Ground-state bootstrap of a circuit of six Josephson junctions on three islands

Superconducting islands 1, 2 and 3 and the ground, 0, are joined by the junctions 1–0, 1–2 (flux phase π), 1–3 (flux phase π), 2–0, 2–3 (area 2, flux phase π) and 3–0. A junction of the default area, 1, has capacitance C and Josephson energy 10, in units of e²/2C. H = 4nᵀc⁻¹n + V, where c is the capacitance matrix in units of C, nⱼ = −i ∂/∂φⱼ counts Cooper pairs, with no cut-off, and
  V = −10 cos φ₁ − 10 cos φ₂ − 10 cos φ₃ + 10 cos(φ₁ − φ₃) + 10 cos(φ₁ − φ₂) + 20 cos(φ₂ − φ₃).
Bound the ground energy E₀ on both sides.

Bounds, including derived ones, are rounded outwards (lower ones down, upper ones up). Gaps and growth factors come from the printed numbers.

Here c = [3, −1, −1; −1, 4, −2; −1, −2, 4], so the charging energy is (12n₁² + 12n₁n₂ + 12n₁n₃ + 11n₂² + 14n₂n₃ + 11n₃²)/6. The ground state is invariant under (φ₁, φ₂, φ₃) → (−φ₁, −φ₂, −φ₃) and (φ₂, φ₃) → (φ₃, φ₂). For an angle θ, write i[H, θ] = 2κm with [θ, m] = i, and V′ = i[m, V]. The stationarity of m sin tθ is the recursion 2κt⟨m cos tθ m⟩ = ⟨V′ sin tθ⟩ − ½κt³⟨cos tθ⟩. For instance, at t = 1:
  θ = φ₁: κ = 2, m = n₁ + 0.5n₂ + 0.5n₃, V′ = 10 sin φ₁ + 5 sin φ₂ + 5 sin φ₃ − 5 sin(φ₁ − φ₃) − 5 sin(φ₁ − φ₂)
    ⟨m cos θ m⟩ = 1.25 − 0.25⟨cos φ₁⟩ − 0.625⟨cos φ₂⟩ − 0.625⟨cos φ₃⟩ − 1.25⟨cos 2φ₁⟩ − 0.625⟨cos(φ₁ + φ₂)⟩ − 0.625⟨cos(φ₁ + φ₃)⟩ + 0.625⟨cos(φ₁ − φ₃)⟩ + 0.625⟨cos(φ₁ − φ₂)⟩ + 0.625⟨cos(2φ₁ − φ₃)⟩ + 0.625⟨cos(2φ₁ − φ₂)⟩
  θ = φ₁ − φ₃: κ = 11/6, m = (6n₁ − n₂ − 5n₃)/11, V′ = (60 sin φ₁ − 10 sin φ₂ − 50 sin φ₃ − 110 sin(φ₁ − φ₃) − 70 sin(φ₁ − φ₂) − 80 sin(φ₂ − φ₃))/11
    ⟨m cos θ m⟩ = (−660 + 300⟨cos φ₁⟩ + 360⟨cos φ₃⟩ − 121⟨cos(φ₁ − φ₃)⟩ − 480⟨cos(φ₁ − φ₂)⟩ − 420⟨cos(φ₂ − φ₃)⟩ − 360⟨cos(2φ₁ − φ₃)⟩ + 60⟨cos(φ₁ + φ₂ − φ₃)⟩ − 300⟨cos(φ₁ − 2φ₃)⟩ − 60⟨cos(φ₁ − φ₂ − φ₃)⟩ + 660⟨cos(2φ₁ − 2φ₃)⟩ + 420⟨cos(2φ₁ − φ₂ − φ₃)⟩ + 480⟨cos(φ₁ + φ₂ − 2φ₃)⟩)/484

For a real periodic F, H is the local energy ε = (H exp F)/exp F plus a positive form in the operators ∂ⱼ − ∂ⱼF. Take
  F = 1.3 cos φ₁ + 0.8 cos φ₂ + 0.8 cos φ₃ − 0.8 cos(φ₁ − φ₃) − 0.8 cos(φ₁ − φ₂) − 2.5 cos(φ₂ − φ₃)
  ∂₁F = −1.3 sin φ₁ + 0.8 sin(φ₁ − φ₃) + 0.8 sin(φ₁ − φ₂)
  ∂₂F = −0.8 sin φ₂ − 0.8 sin(φ₁ − φ₂) + 2.5 sin(φ₂ − φ₃)
  ∂₃F = −0.8 sin φ₃ − 0.8 sin(φ₁ − φ₃) − 2.5 sin(φ₂ − φ₃)
  ε = (−2461 − 1900 cos φ₁ − 1848 cos φ₂ − 1848 cos φ₃ + 507 cos 2φ₁ + 312 cos(φ₁ + φ₂) + 312 cos(φ₁ + φ₃) + 1848 cos(φ₁ − φ₃) + 1848 cos(φ₁ − φ₂) + 176 cos 2φ₂ + 224 cos(φ₂ + φ₃) + 4552 cos(φ₂ − φ₃) + 176 cos 2φ₃ − 312 cos(2φ₁ − φ₃) − 312 cos(2φ₁ − φ₂) + 32 cos(φ₁ + φ₂ − φ₃) − 160 cos(φ₁ − 2φ₃) + 32 cos(φ₁ − φ₂ + φ₃) − 64 cos(φ₁ − φ₂ − φ₃) − 160 cos(φ₁ − 2φ₂) − 400 cos(2φ₂ − φ₃) − 400 cos(φ₂ − 2φ₃) + 176 cos(2φ₁ − 2φ₃) + 224 cos(2φ₁ − φ₂ − φ₃) + 176 cos(2φ₁ − 2φ₂) + 400 cos(φ₁ + φ₂ − 2φ₃) + 400 cos(φ₁ − 2φ₂ + φ₃) + 1250 cos(2φ₂ − 2φ₃))/300
A sum of squares proves ε ≥ −24.4, so E₀ ≥ −24.4.

At level L, an operator O combines products of up to L of V's exponentials, and of up to L − 1 with one nⱼ. Every state has ⟨O†O⟩ ≥ 0, and the ground state is stationary and has ⟨O†[H, O]⟩ ≥ 0 too. The least and greatest ⟨H⟩ that they allow bound E₀, by exactly checked semidefinite duals. The gap is from the lower bound to the best trial energy, relative to the zero-point energy, E₀ − min V ≈ 6.35.

L | operators | lower, from ⟨O†O⟩ alone | lower | upper | gap | seconds
1 | 16 | −24.30 | −24.17 | none | 0.081 | 0.1
2 | 94 | −23.674 | −23.6587 | −22.14 | 7.6×10⁻⁴ | 6

Trial states give E₀ ≤ −18.94 (a product state) and E₀ ≤ −23.6539 (all |nⱼ| ≤ 9). With constraints left out at level 2:

restriction | lower | distance from the best trial energy grows by
no product of two exponentials | −23.694 | ×8.4
no new operator uses φ₁ | −23.698 | ×9.2
no new operator uses φ₁ − φ₃ or φ₁ − φ₂ | −23.667 | ×2.7
no new operator uses φ₂ or φ₃ | −23.667 | ×2.7
no new operator uses φ₂ − φ₃ | −23.676 | ×4.6

The constraints bound other means too. The last two columns are uncertified.

mean of | certified at level 2, with ⟨H⟩ ≤ the trial energy | an optimum of ⟨O†O⟩ ≥ 0 at level 1 | product state
cos φ₁ | [0.8153, 0.8199] | 0.79 | 0.83
cos(φ₁ − φ₂) | [−0.0162, −0.0146] | −0.031 | 0.15
cos φ₂ | [0.0146, 0.0162] | 0.031 | 0.16
cos(φ₂ − φ₃) | [−0.8969, −0.8953] | −0.88 | −0.78
n₁² | [0.682, 0.696] | 0.54 | 0.69
n₁n₂ | [−0.0108, −0.0073] | −0.012 | 0 within 10⁻⁴
n₃² | [1.2582, 1.2636] | 1.10 | 1.03

O = −cos φ₂ + cos φ₃ + cos(φ₁ − φ₃) − cos(φ₁ − φ₂) has zero mean, ⟨O[H, O]⟩ ≤ 7.096 and ⟨O²⟩ ≥ 7.225, so E₁ − E₀ ≤ 0.983 (diagonalization gives 0.851). With a flux phase of 0 on junction 2–3 instead, level 2 and a trial state put E₀ in [−40.4203, −40.4166], lower by at least 16.7.